Testing the correlations of five spins 1/2

Let Cᵢⱼ = 4⟨Sᵢ·Sⱼ⟩, with ħ = 1. Does any state have these values?
  (a) C₁₂ = 0, C₁₃ = −0.9, C₁₄ = −0.1, C₁₅ = −1.2, C₂₃ = −0.9, C₂₄ = 0.1, C₂₅ = −1.1, C₃₄ = −0.9, C₃₅ = 0, C₄₅ = −1.1
  (b) C₁₂ = −1, C₁₃ = −1.9, C₁₄ = 0.1, C₁₅ = −0.8, C₂₃ = 0.3, C₂₄ = −0.1, C₂₅ = −1.2, C₃₄ = −1.1, C₃₅ = −0.3, C₄₅ = −1.6
  (c) C₁₂ = −0.3, C₁₃ = −1.2, C₁₄ = −0.8, C₁₅ = −0.3, C₂₃ = −0.5, C₂₄ = −0.7, C₂₅ = −0.2, C₃₄ = −1, C₃₅ = −0.6, C₄₅ = −0.5

(a) Each lies in a pair's range, [−3, 1]. The total spin S of a group fixes Σ Sᵢ·Sⱼ over its pairs at [S(S+1) − Σ s(s+1)]/2, and two groups with largest spins a ≥ b have a scalar product of at least −b(a + 1). So sums of C have floors, which the tables test on each group of sites.

For three sites, the sum over all pairs is at least 4·(3/4 − 3·(3/4))/2, at S = 1/2. The sum from each site in turn to the rest, such as C₁₂ + C₁₃, is at least 4·(−1/2)·2.
sites | all pairs ≥ −3 | each site with the rest ≥ −4
1 2 3 | −1.8 | −0.9, −0.9, −1.8
1 2 4 | 0 | −0.1, 0.1, 0
1 2 5 | −2.3 | −1.2, −1.1, −2.3
1 3 4 | −1.9 | −1, −1.8, −1
1 3 5 | −2.1 | −2.1, −0.9, −1.2
1 4 5 | −2.4 | −1.3, −1.2, −2.3
2 3 4 | −1.7 | −0.8, −1.8, −0.8
2 3 5 | −2 | −2, −0.9, −1.1
2 4 5 | −2.1 | −1, −1, −2.2
3 4 5 | −2 | −0.9, −2, −1.1

For four sites, the sum over all pairs is at least 4·(0 − 4·(3/4))/2, at S = 0. The sum from each site in turn to the rest, such as C₁₂ + C₁₃ + C₁₄, is at least 4·(−1/2)·(5/2). The three ways of splitting them into two pairs give sums such as C₁₃ + C₁₄ + C₂₃ + C₂₄, of at least 4·(−1)·2.
sites | all pairs ≥ −6 | each site with the rest ≥ −5 | two against two ≥ −8
1 2 3 4 | −2.7 | −1, −0.8, −2.7, −0.9 | −1.8, −1.9, −1.7
1 2 3 5 | −4.1 | −2.1, −2, −1.8, −2.3 | −4.1, −2.1, −2
1 2 4 5 | −3.4 | −1.3, −1, −1.1, −3.4 | −2.3, −2.2, −2.3
1 3 4 5 | −4.2 | −2.2, −1.8, −2.1, −2.3 | −2.2, −4.1, −2.1
2 3 4 5 | −3.9 | −1.9, −1.8, −1.9, −2.2 | −1.9, −4, −1.9

For five sites, the sum over all pairs is at least 4·(3/4 − 5·(3/4))/2, at S = 1/2. The sum from each site in turn to the rest, such as C₁₂ + C₁₃ + C₁₄ + C₁₅, is at least 4·(−1/2)·3.
sites | all pairs ≥ −6 | each site with the rest ≥ −6
1 2 3 4 5 | −6.1 | −2.2, −1.9, −2.7, −2, −3.4

So no state has them: C₁₂ + C₁₃ + C₁₄ + C₁₅ + C₂₃ + C₂₄ + C₂₅ + C₃₄ + C₃₅ + C₄₅ = −0.9 − 0.1 − 1.2 − 0.9 + 0.1 − 1.1 − 0.9 − 1.1 = −6.1 is 1.7% beyond its floor.

(b) Each lies in a pair's range, [−3, 1].

sites | all pairs ≥ −3 | each site with the rest ≥ −4
1 2 3 | −2.6 | −2.9, −0.7, −1.6
1 2 4 | −1 | −0.9, −1.1, 0
1 2 5 | −3 | −1.8, −2.2, −2
1 3 4 | −2.9 | −1.8, −3, −1
1 3 5 | −3 | −2.7, −2.2, −1.1
1 4 5 | −2.3 | −0.7, −1.5, −2.4
2 3 4 | −0.9 | 0.2, −0.8, −1.2
2 3 5 | −1.2 | −0.9, 0, −1.5
2 4 5 | −2.9 | −1.3, −1.7, −2.8
3 4 5 | −3 | −1.4, −2.7, −1.9

sites | all pairs ≥ −6 | each site with the rest ≥ −5 | two against two ≥ −8
1 2 3 4 | −3.7 | −2.8, −0.8, −2.7, −1.1 | −1.6, −1.7, −4.1
1 2 3 5 | −4.9 | −3.7, −1.9, −1.9, −2.3 | −3.6, −1.8, −4.4
1 2 4 5 | −4.6 | −1.7, −2.3, −1.6, −3.6 | −2, −3.5, −3.7
1 3 4 5 | −5.6 | −2.6, −3.3, −2.6, −2.7 | −2.1, −5.4, −3.7
2 3 4 5 | −4 | −1, −1.1, −2.8, −3.1 | −2.7, −3.6, −1.7

sites | all pairs ≥ −6 | each site with the rest ≥ −6
1 2 3 4 5 | −7.6 | −3.6, −2, −3, −2.7, −3.9

So no state has them: C₁₂ + C₁₃ + C₁₄ + C₁₅ + C₂₃ + C₂₄ + C₂₅ + C₃₄ + C₃₅ + C₄₅ = −1 − 1.9 + 0.1 − 0.8 + 0.3 − 0.1 − 1.2 − 1.1 − 0.3 − 1.6 = −7.6 is 27% beyond its floor.

(c) Each lies in a pair's range, [−3, 1].

sites | all pairs ≥ −3 | each site with the rest ≥ −4
1 2 3 | −2 | −1.5, −0.8, −1.7
1 2 4 | −1.8 | −1.1, −1, −1.5
1 2 5 | −0.8 | −0.6, −0.5, −0.5
1 3 4 | −3 | −2, −2.2, −1.8
1 3 5 | −2.1 | −1.5, −1.8, −0.9
1 4 5 | −1.6 | −1.1, −1.3, −0.8
2 3 4 | −2.2 | −1.2, −1.5, −1.7
2 3 5 | −1.3 | −0.7, −1.1, −0.8
2 4 5 | −1.4 | −0.9, −1.2, −0.7
3 4 5 | −2.1 | −1.6, −1.5, −1.1

sites | all pairs ≥ −6 | each site with the rest ≥ −5 | two against two ≥ −8
1 2 3 4 | −4.5 | −2.3, −1.5, −2.7, −2.5 | −3.2, −2.6, −3.2
1 2 3 5 | −3.1 | −1.8, −1, −2.3, −1.1 | −2.2, −1.7, −2.3
1 2 4 5 | −2.8 | −1.4, −1.2, −2, −1 | −2, −1.8, −1.8
1 3 4 5 | −4.4 | −2.3, −2.8, −2.3, −1.4 | −2.7, −3, −3.1
2 3 4 5 | −3.5 | −1.4, −2.1, −2.2, −1.3 | −2.5, −2.2, −2.3

sites | all pairs ≥ −6 | each site with the rest ≥ −6
1 2 3 4 5 | −6.1 | −2.6, −1.7, −3.3, −3, −1.6

So no state has them: C₁₂ + C₁₃ + C₁₄ + C₁₅ + C₂₃ + C₂₄ + C₂₅ + C₃₄ + C₃₅ + C₄₅ = −0.3 − 1.2 − 0.8 − 0.3 − 0.5 − 0.7 − 0.2 − 1 − 0.6 − 0.5 = −6.1 is 1.7% beyond its floor.